Weighted Anderson clusters for the spin-(½, 1, 1) Heisenberg distorted diamond chain with biquadratic exchange

Each cell n ∈ ℤ has spins aₙ, bₙ and cₙ of lengths ½, 1 and 1 (ħ = 1), and

H = Σₙ [aₙ·bₙ + cₙ·aₙ₊₁ + 1.5 [bₙ·cₙ + (bₙ·cₙ)²] + 0.5 (aₙ·cₙ + bₙ·aₙ₊₁)].

Bound the ground-state energy per cell, e, by sharing each coupling among its copies in a finite cluster, equally and then optimally.

Gaps come from the printed, rounded bounds.

If the translates of K add up to H, then e is at least K's lowest level. All bounds are verified and rounded outwards. On the consecutive sites a₁, b₁, c₁, a₂ (written a₁…a₂), equal shares give

K = a₁·b₁ + c₁·a₂ + (3/2) [b₁·c₁ + (b₁·c₁)²] + (1/2) (a₁·c₁ + b₁·a₂).

For total spin 0, with a₁ + b₁ of length ½ or 3/2, the matrix is [[−2/3, −4√2/3], [−4√2/3, 13/6]]. The sectors of K begin at (3 − √89)/4 ≈ −1.6085 for total spin 0 (2 multiplets), −0.75 for 1 (4), 0.696 for 2 (3) and 4.5 for 3 (1). So e ≥ −1.609.

On a₁…c₂, equal shares give

K = (1/2) (a₁·b₁ + a₂·b₂ + b₁·a₂) + c₁·a₂ + (3/4) [b₁·c₁ + b₂·c₂ + (b₁·c₁)² + (b₂·c₂)²] + (1/4) (a₁·c₁ + a₂·c₂).

The lowest sectors of K begin at −0.791 for total spin 0 (9 multiplets), −1.3203 for 1 (21), −0.827 for 2 (21) and 0.359 for 3 (13). So e ≥ −1.321.

The lowest multiplet has ⟨a₁·b₁⟩ = −0.71 and ⟨a₂·b₂⟩ = −0.30; ⟨b₁·c₁⟩ = −1.027 and ⟨b₂·c₂⟩ = −0.999; ⟨a₁·c₁⟩ = −0.24 and ⟨a₂·c₂⟩ = −0.13; ⟨(b₁·c₁)²⟩ = 1.09 and ⟨(b₂·c₂)²⟩ = 1.01. To first order, moving part of a positive coupling to a copy with a higher mean raises the level, though the joint optimum need not follow this for every copy. Optimizing and rounding gives

K = 0.18 a₁·b₁ + 0.82 a₂·b₂ + c₁·a₂ + 1.14 b₁·c₁ + 0.36 b₂·c₂ − 0.18 a₁·c₁ + 0.68 a₂·c₂ + 0.5 b₁·a₂ + 1.48 (b₁·c₁)² + 0.02 (b₂·c₂)².

The lowest sectors of K begin at −1.158 for total spin 0, −1.18304 for 1, −1.179 for 2 and −0.831 for 3. So e ≥ −1.184. This cluster's −1.183 in the table below uses the shares before rounding.

Matrix-product states of bond dimension χ give e ≤ −0.961 (χ = 2), −1.121 (χ = 4), −1.1564 (χ = 8) and −1.1565 (χ = 16 to 48). For 9 of the 17 clusters tried, picked by their results, the table has the lower bound with equal shares, that level's total spin, and the bound with optimized shares. A gap is the distance to −1.1565 as a fraction of that bound's depth below the infinite-temperature energy of 2.

cluster | spins | states | equal shares | total spin | gap | optimized | gap | time
a₁…a₂ | 4 | 36 | −1.609 | 0 | 14% | −1.609 | 14% | 0.01 s
b₁…c₂ | 5 | 162 | −1.209 | 3/2 | 1.7% | −1.209 | 1.7% | 0.02 s
a₁…c₂ | 6 | 324 | −1.321 | 1 | 5.2% | −1.183 | 0.84% | 0.05 s
b₁…a₃ | 6 | 324 | −1.321 | 1 | 5.2% | −1.183 | 0.84% | 0.06 s
c₁…b₃ | 6 | 324 | −1.479 | 2 | 10% | −1.385 | 7.2% | 0.04 s
a₁…a₃ | 7 | 648 | −1.352 | ½ | 6.2% | −1.182 | 0.81% | 0.08 s
b₁…c₃ | 8 | 2916 | −1.186 | 2 | 0.93% | −1.173 | 0.52% | 0.5 s
a₁…c₃ | 9 | 5832 | −1.253 | 3/2 | 3.1% | −1.169 | 0.40% | 0.8 s
a₁…a₄ | 10 | 11664 | −1.284 | 1 | 4.0% | −1.1662 | 0.31% | 2 s

So −1.1662 ≤ e ≤ −1.1565. The lower bound comes from the row a₁…a₄, by a separate certificate that is not printed. Optimized, a₁…c₂ already beats the −1.186 of eight spins with equal shares. The cluster c₁…b₃, which cuts b₁·c₁, a₁·c₁, b₁·a₂, (b₁·c₁)² on the left and b₃·c₃, a₃·c₃, b₃·a₄, (b₃·c₃)² on the right, leaves an optimized gap of 0.2285, which is 8.6 times the 0.0265 of a₁…c₂, which cuts c₀·a₁, b₀·a₁ on the left and c₂·a₃, b₂·a₃ on the right. On b₁…c₃ optimizing gains 0.013. With the rest kept equal, reweighting aₙ·bₙ and cₙ·aₙ₊₁ alone recovers under 0.1% of the unrounded gain; bₙ·cₙ alone, under 0.1%; aₙ·cₙ and bₙ·aₙ₊₁ alone, 10%; (bₙ·cₙ)² alone, 16% (separate gains need not add up).

On a₁…a₄, the rounded shares below, listed from left to right, prove e ≥ −1.174. This cluster's −1.1662 in the table above uses the shares before rounding. At the optimum, some state of the lowest level gives all copies of a term one mean. The means are uncertified.

term | copies' means at equal shares | new shares | common mean at the optimum | trial state
aₙ·bₙ | −0.66, −0.47, −0.51 | 0.09, 0.44, 0.47 | −0.483 | −0.487
cₙ·aₙ₊₁ | −0.51, −0.47, −0.66 | 0.47, 0.44, 0.09 | −0.483 | −0.487
bₙ·cₙ | −1.02, −1.01, −1.02 | 0.59, 0.32, 0.59 | −1.008 | −1.007
aₙ·cₙ | −0.31, −0.21, −0.19 | −0.1, 0.38, 0.22 | −0.238 | −0.225
bₙ·aₙ₊₁ | −0.19, −0.21, −0.31 | 0.22, 0.38, −0.1 | −0.238 | −0.225
(bₙ·cₙ)² | 1.05, 1.04, 1.05 | 0.76, −0.01, 0.75 | 1.034 | 1.036

Periodic rings have the uncertified energies per cell −1.1789 for 2 cells (below [−1.1662, −1.1565]) and −1.1598 for 3 (inside).

With coupling J on (bₙ·cₙ)², the cluster a₁…c₂ has these rounded best shares. The upper bounds use χ ≤ 16.

J | equal-share bound | shares of aₙ·bₙ | bₙ·cₙ | aₙ·cₙ | (bₙ·cₙ)² | e ≥ | e ≤
0.375 | −2.709 | 0, 1 | 0.8, 0.7 | 0, 0.5 | 0.2, 0.175 | −2.4116 | −2.4015
0.75 | −2.133 | 0.1, 0.9 | 0.95, 0.55 | −0.15, 0.65 | 0.65, 0.1 | −1.983 | −1.953
2.25 | −0.543 | 0.2, 0.8 | 1.25, 0.25 | −0.2, 0.7 | 2.25, 0 | −0.422 | −0.388
3 | 0.222 | 0.2, 0.8 | 1.3, 0.2 | −0.2, 0.7 | 3, 0 | 0.331 | 0.372